Ising model on the hexagonal diamond lattice: how to share the energy among clusters

The infinite hexagonal diamond lattice has sites (1,0,−1), (0,0,0), (0,0,3), (1,0,4), repeated with periods (1,1,0), (−1,2,0) and (0,0,8), with metric R² = 8x² + 8xy + 8y² + z². Each site has a spin σ = ±1, and H = Σ J σᵢσⱼ − Σ h σᵢ, counting each pair once, with couplings labelled by symmetry class.

class | R² | example | pairs per site
1 | 9 | (1,0,−1) to (0,0,0), Δz = ±1 | 3/2
1′ | 9 | (0,0,0) to (0,0,3), Δz = ±3 | 1/2
2 | 24 | (0,0,0) to (1,1,0), Δz = 0 | 3

Bound the ground-state energy per site, E₀, for (J₁, J₁′, J₂, h) = (12, 6, 2, 21), (4, 1, 1, 8) and (4, 4, 1, 14).

With spatial averages M = ⟨σ⟩ and C = ⟨σᵢσⱼ⟩, the energy per site is E = (3/2)J₁C₁ + (1/2)J₁′C₁′ + 3J₂C₂ − hM. If a cluster's energy ε averages to E over its symmetry images, then E₀ ≥ min ε. Equal shares divide each coefficient by the number of such terms in the cluster. Optimized shares, from a linear program, move weight between terms that are congruent under the lattice's symmetries. Consistent marginals also allow differences of congruent products that are not in H, which average to zero too. Every bound is checked exactly on all states. The clusters need not be nested, and a site's letter also stands for its value.

sites | cluster | terms in M, C₁, C₁′, C₂ | states up to symmetry
5 | a (1,0,−4), b (1,0,−1), c (2,−1,0), d (0,0,0), e (1,1,0) | 5, 3, 1, 3 | 16
8 | a (1,0,−1), b (2,−1,0), c (0,0,0), d (1,1,0), e (2,−1,3), f (0,0,3), g (1,1,3), k (1,0,4) | 8, 6, 3, 6 | 46
9 | a (1,0,−1), b (−1,1,−1), c (0,2,−1), d (0,0,0), e (1,1,0), f (−1,2,0), g (0,0,3), k (1,1,3), l (−1,2,3) | 9, 6, 3, 9 | 120
12 | a (1,0,−1), b (−1,1,−1), c (0,2,−1), d (0,0,0), e (1,1,0), f (−1,2,0), g (0,0,3), k (1,1,3), l (−1,2,3), m (1,0,4), o (−1,1,4), p (0,2,4) | 12, 12, 3, 12 | 430

The 5-site cluster can be checked by hand. The table below lists its states up to symmetry, with their sums of the terms in M, C₁, C₁′, C₂, and their energies.
For (12, 6, 2, 21), equal shares for (M, C₁, C₁′, C₂) are (−21/5, 6, 3, 2), which gives ε₁ ≥ −138/5. Adding (8/5)(c + d + e) − 6b + (6/5)a, which averages to 0, gives ε₁′ ≥ −78/5.
For (4, 1, 1, 8), equal shares are (−8/5, 2, 1/2, 1), which gives ε₂ ≥ −83/10. Adding (1/5)(c + d + e) − (17/10)b + (11/10)a, which averages to 0, gives ε₂′ ≥ −49/10.
For (4, 4, 1, 14), equal shares are (−14/5, 2, 2, 1), which gives ε₃ ≥ −67/5. Adding (4/5)(c + d + e) − (16/5)b + (4/5)a, which averages to 0, gives ε₃′ ≥ −7.

abcde | sums of its terms | 5ε₁ | 5ε₁′ | 10ε₂ | 10ε₂′ | 5ε₃ | ε₃′
+++++ | 5, 3, 1, 3 | 30 | 30 | 15 | 15 | −15 | −3
++++− | 3, 1, 1, −1 | −28 | −44 | −33 | −37 | −27 | −7
+++−− | 1, −1, 1, −1 | −46 | −78 | −41 | −49 | −19 | −7
++−−− | −1, −3, 1, 3 | −24 | −72 | −9 | −21 | 9 | −3
+−+++ | 3, −3, −1, 3 | −138 | −78 | −83 | −49 | −67 | −7
+−++− | 1, −1, −1, −1 | −76 | −32 | −51 | −21 | −39 | −3
+−+−− | −1, 1, −1, −1 | 26 | 54 | 21 | 47 | 9 | 5
+−−−− | −3, 3, −1, 3 | 168 | 180 | 133 | 155 | 77 | 17
−++++ | 3, 3, −1, 3 | 42 | 30 | 37 | 15 | −7 | −3
−+++− | 1, 1, −1, −1 | −16 | −44 | −11 | −37 | −19 | −7
−++−− | −1, −1, −1, −1 | −34 | −78 | −19 | −49 | −11 | −7
−+−−− | −3, −3, −1, 3 | −12 | −72 | 13 | −21 | 17 | −3
−−+++ | 1, −3, 1, 3 | −66 | −18 | −41 | −29 | −19 | 1
−−++− | −1, −1, 1, −1 | −4 | 28 | −9 | −1 | 9 | 5
−−+−− | −3, 1, 1, −1 | 98 | 114 | 63 | 67 | 57 | 13
−−−−− | −5, 3, 1, 3 | 240 | 240 | 175 | 175 | 125 | 25

For (12, 6, 2, 21), take σ = −1 only where z ≡ 0 mod 2 (4-site cell). Its moments (M, C₁, C₁′, C₂) are (0, −1, −1, 1), so E₀ ≤ −15. The table gives a lowest state of each cluster under equal shares, and its lower bounds. Gaps, in brackets, are relative to the ordering energy (a uniformly random configuration’s energy minus this one’s), 15. Consistent marginals gain nothing over optimized shares on these clusters. An entry “same” repeats the bound to its left.

sites | lowest state | equal | optimized
5 | +−+++ | −138/5 (84%) | −78/5 (4.0%)
8 | −++++++− | −39/2 (30%) | −15
9 | +++−−−+++ | −22 (47%) | −16 (6.7%)
12 | ++++−−−++++− | −16 (6.7%) | same

So E₀ = −15. On 5 sites equal shares pick +−+++, which, averaged over the cluster's symmetries, gives ⟨b⟩ = −1 but ⟨c⟩ = 1, although these are congruent.

For (4, 1, 1, 8), take σ = −1 only at (0,2,−1), (0,5,−1), (1,6,−1), (0,0,0), (3,0,0), (4,1,0), (0,3,3), (1,4,3), (0,6,3), (1,0,4), (4,0,4), (2,1,4), with periods (1,1,8), (−1,−1,8), (6,−6,0) (32-site cell). Its moments are (1/4, −1/2, −1/2, 1/6), so E₀ ≤ −19/4. Gaps, in brackets, are relative to the ordering energy, 19/4. Consistent marginals gain nothing over optimized shares on these clusters.

sites | lowest state | equal | optimized
5 | +−+++ | −83/10 (75%) | −49/10 (3.2%)
8 | −++++++− | −13/2 (37%) | −143/30 (0.35%)
9 | +++−−−+++ | −37/6 (30%) | −35/6 (23%)
12 | ++−−++++−−++ | −35/6 (23%) | same

So −143/30 ≤ E₀ ≤ −19/4.

For (4, 4, 1, 14), take σ = −1 only where 2x − 2y + 9z ≡ 0, 14, 15, 17 mod 18 (12-site cell). Its moments are (1/3, −1/3, −1/3, 1/9), so E₀ ≤ −7. Gaps, in brackets, are relative to the ordering energy, 7. Consistent marginals gain nothing over optimized shares on these clusters.

sites | lowest state | equal | optimized
5 | +−+++ | −67/5 (91%) | −7
8 | −++++++− | −8 (14%) | −7
9 | +++−−−+++ | −29/3 (38%) | −25/3 (19%)
12 | ++++−−−++++− | −26/3 (24%) | −25/3 (19%)

So E₀ = −7.

The linear programs for the two largest clusters took 0.06 s on 9 sites and 0.2 s on 12 sites.